Delsarte–Yudin and Cohn–Woo three-point bounds for 27 particles on the sphere S³ with the long-range repulsion −√r

N = 27 classical particles lie on the unit sphere in ℝ⁴, and r is the chord between two. The energy E sums −√r over all 351 pairs, and E₀ is its minimum.

Bounds are rounded outwards (lower ones down, upper ones up). The percentages that pairs and triples leave or close come from the printed bounds.

With t = x·y = 1 − r²/2, a pair has f(t) = −(2 − 2t)^(1/4). The zonal polynomials of S³ are P₁ = t, P₂ = (4t² − 1)/3, P₃ = 2t³ − t, P₄ = (16t⁴ − 12t² + 1)/5, P₅ = (16t⁵ − 16t³ + 3t)/3, P₆ = (64t⁶ − 80t⁴ + 24t² − 1)/7, … By the addition theorem, each structure factor S_k = 1 + (2/27) Σ_pairs P_k(t) is a sum of squares. For h = Σ c_k P_k,
E = 364.5 c₀ − 13.5 h(1) + Σ_pairs (f − h) + 13.5 Σ_(k≥1) c_k S_k,
so E₀ ≥ 364.5 c₀ − 13.5 h(1) if h ≤ f and c₁, c₂, … ≥ 0.

Where should h touch f? The uniform moments are ⟨t^j⟩ = 0, 1/4, 0, 1/8, 0, 5/64, … If S₁ to S_m vanished, a particle's 26 partners would have Σ t^j = 27⟨t^j⟩ − 1 = −1, 23/4, −1, 19/8, −1, 71/64, … up to j = m. Rule m, the Gauss or Radau quadrature for these sums, puts w partners at each root t of a polynomial. As f's derivatives are nonnegative, its Hermite interpolant there is an h ≤ f. Each has c_k ≥ 0, and proves E₀ ≥ 13.5 Σ w f. The last column is the rule's own 1 + Σ w P_(m+1)(t), which no real configuration can make negative. All entries are calculated from the unrounded t and w.
m | polynomial | t (w) | f(t) | lower bound | S_(m+1)
1 | 26t + 1 | −1/26 (26) | −1.200 | −421.37 | −7.6
2 | (t + 1)(100t − 19) | −1 (4.99), 0.190 (21.01) | −1.414, −1.128 | −415.27 | −7.7
3 | 88t² + 12t − 19 | −0.538 (12.18), 0.401 (13.82) | −1.324, −1.046 | −412.896 | −3.2
4 | (t + 1)(114t² − 14t − 19) | −1 (1.61), −0.351 (13.27), 0.474 (11.12) | −1.414, −1.282, −1.013 | −412.456 | −2.2
5 | 26t³ + 12t² − 9t − 2 | −0.779 (4.63), −0.193 (11.8), 0.511 (9.57) | −1.373, −1.243, −0.9945 | −412.3342 | 0.89
At m = 6 the rule needs w = −8.1 at t = −1. Rule 5 has S₇ = 4.5, S₈ = 0.75, S₉ = −1.4, S₁₀ = 1.3, S₁₁ = 0.99. Imposing S_k ≥ 0 up to k = 20 gives −412.3244.

For an explicit h of degree 5, round the nodes to −0.8, −0.8, −0.2, −0.2, 0.5, 0.5 (doubled where h is tangent). Calculated unrounded and shown to 6 decimals, f's divided differences are
order 0: −1.377449, −1.377449, −1.244666, −1.244666, −1, −1
order 1: 0.191312, 0.221306, 0.259305, 0.349523, 0.5
order 2: 0.049989, 0.063333, 0.128882, 0.214967
order 3: 0.022241, 0.050422, 0.122979
order 4: 0.021678, 0.055813
order 5: 0.026258
h = −1.377449 + 0.191312(t + 0.8) + 0.049989(t + 0.8)² + 0.022241(t + 0.8)²(t + 0.2) + 0.021678(t + 0.8)²(t + 0.2)² + 0.026258(t + 0.8)²(t + 0.2)²(t − 0.5)
= −1.189341 + 0.296053t + 0.109709t² + 0.073999t³ + 0.061065t⁴ + 0.026258t⁵
= −1.154281 + 0.341258 P₁ + 0.116631 P₂ + 0.050129 P₃ + 0.019083 P₄ + 0.004923 P₅.
Here f − h = (t + 0.8)²(t + 0.2)²(t − 0.5)² f⁽⁶⁾(ξ)/720 ≥ 0, h(1) = −0.622257 and E₀ ≥ −412.335.

Could real particles follow rule 5? Call its shells A, B, C. The polynomials ℓ_a = Σ ℓ_ak P_k that are 1 on shell a and 0 on the others are 0.2002 − 0.4202 P₁ + 0.9925 P₂, 0.3588 − 0.6503 P₁ − 1.8182 P₂, 0.441 + 1.0706 P₁ + 0.8257 P₂. Sums of their products would be uniform averages, so a pair in shell c, at t, would carry 27 Σ ℓ_ak ℓ_bk P_k(t)/n_k − ℓ_a(1)δ_bc − ℓ_b(1)δ_ac triangles with the other sides a and b, where n_k = 1, 4, 9 counts harmonics. The table uses the unrounded t and ℓ, and takes each triangle on one of its sides.
ab on c | Gram determinant | count
AA on A | −1.767 | 0.015
AB on A | −0.486 | 0.035
AC on A | 0.145 | 3.583
BB on A | 0.26 | 5.972
BC on A | 0.249 | 5.79
CC on A | −0.536 | 0.198
BB on B | 0.873 | 4.332
BC on B | 0.702 | 4.121
CC on B | 0.34 | 3.177
CC on C | 0.484 | 4.559
The count is positive, although a negative determinant forbids the triangle, for AA on A, AB on A and CC on A.

For three distinct particles x, y, z let u = x·y, v = x·z, p = y·z − uv and q = (1 − u²)(1 − v²). The zonal polynomials of the azimuths about x become Q₀ = 1, Q₁ = p, Q₂ = (3p² − q)/2, Q₃ = (5p³ − 3pq)/2, Q₄ = (35p⁴ − 30p²q + 3q²)/8, Q₅ = (63p⁵ − 70p³q + 15pq²)/8, … Averaged over triples, M_k[i, j] = 25⟨u^i v^j Q_k⟩ + ⟨u^(i+j) (1 − u²)^k⟩ is positive semidefinite, by the same addition theorem, and the Gram determinant requires q ≥ p². A semidefinite program adds this up to total degree D, and interval arithmetic verifies its bound.
D | moments | nearest shells t (w) with w > 0.06, uncertified | lower bound | seconds
10 | 66 | −0.81 (3.6), −0.4 (5), −0.1 (8.1), 0.52 (9.2) | no gain | 0.4
12 | 101 | …, −0.36 (6), −0.09 (6.8), 0.17 (0.3), 0.52 (9), 0.58 (0.2) | −412.3230 | 0.8
14 | 146 | …, −0.31 (6.4), −0.07 (5.7), 0.34 (0.6), 0.52 (8.6), 0.62 (0.2) | −412.3196 | 2.1
16 | 203 | …, −0.37 (4.9), −0.2 (4.7), 0.01 (3.4), 0.4 (1.3), 0.53 (7.9) | −412.3155 | 10

The best of 1000 numerical descents has, numerically, 6 kinds of site (6 + 6 + 6 + 6 + 2 + 1), with t from −0.909 to 0.653. Its verified energy gives −412.3155 ≤ E₀ ≤ −412.2955. Random positions average −403.867, so the correlation energy (the amount that the upper bound saves) is 8.429. Pairs alone leave 0.34% of the correlation energy. Triples close 0% of that at D = 10, 4.8% at D = 12, 16.6% at D = 14 and 30.8% at D = 16, leaving 0.24%.

At D = 16 the gain over pairs (uncertified) falls to 12% without M₁, 29% without M₂, 28% without M₃, 69% without M₄ and 49% without M₅. It stays above 95% without any one of q ≥ p² and M₀. These tests don't cover the other constraints. S₁ to S₉ are 0, 0, 0, 0.0026, 0, 1.4, 3.5, 0.49, 0.24 in the relaxed optimum (where 0 means under 10⁻⁴) and 6.7×10⁻⁹, 5.4×10⁻⁵, 0.0031, 0.022, 0.011, 1.6, 3.1, 0.54, 0.28 in the trial. On the trial, the certificate's slack comes from M₃ (22%), penalized triangles (22%), M₄ (21%), M₅ (12%), M₂ (11%) and smaller terms (12%). No pair's slack can exceed the gap, so interval bounds on it show that a ground state has every r ≥ 0.31.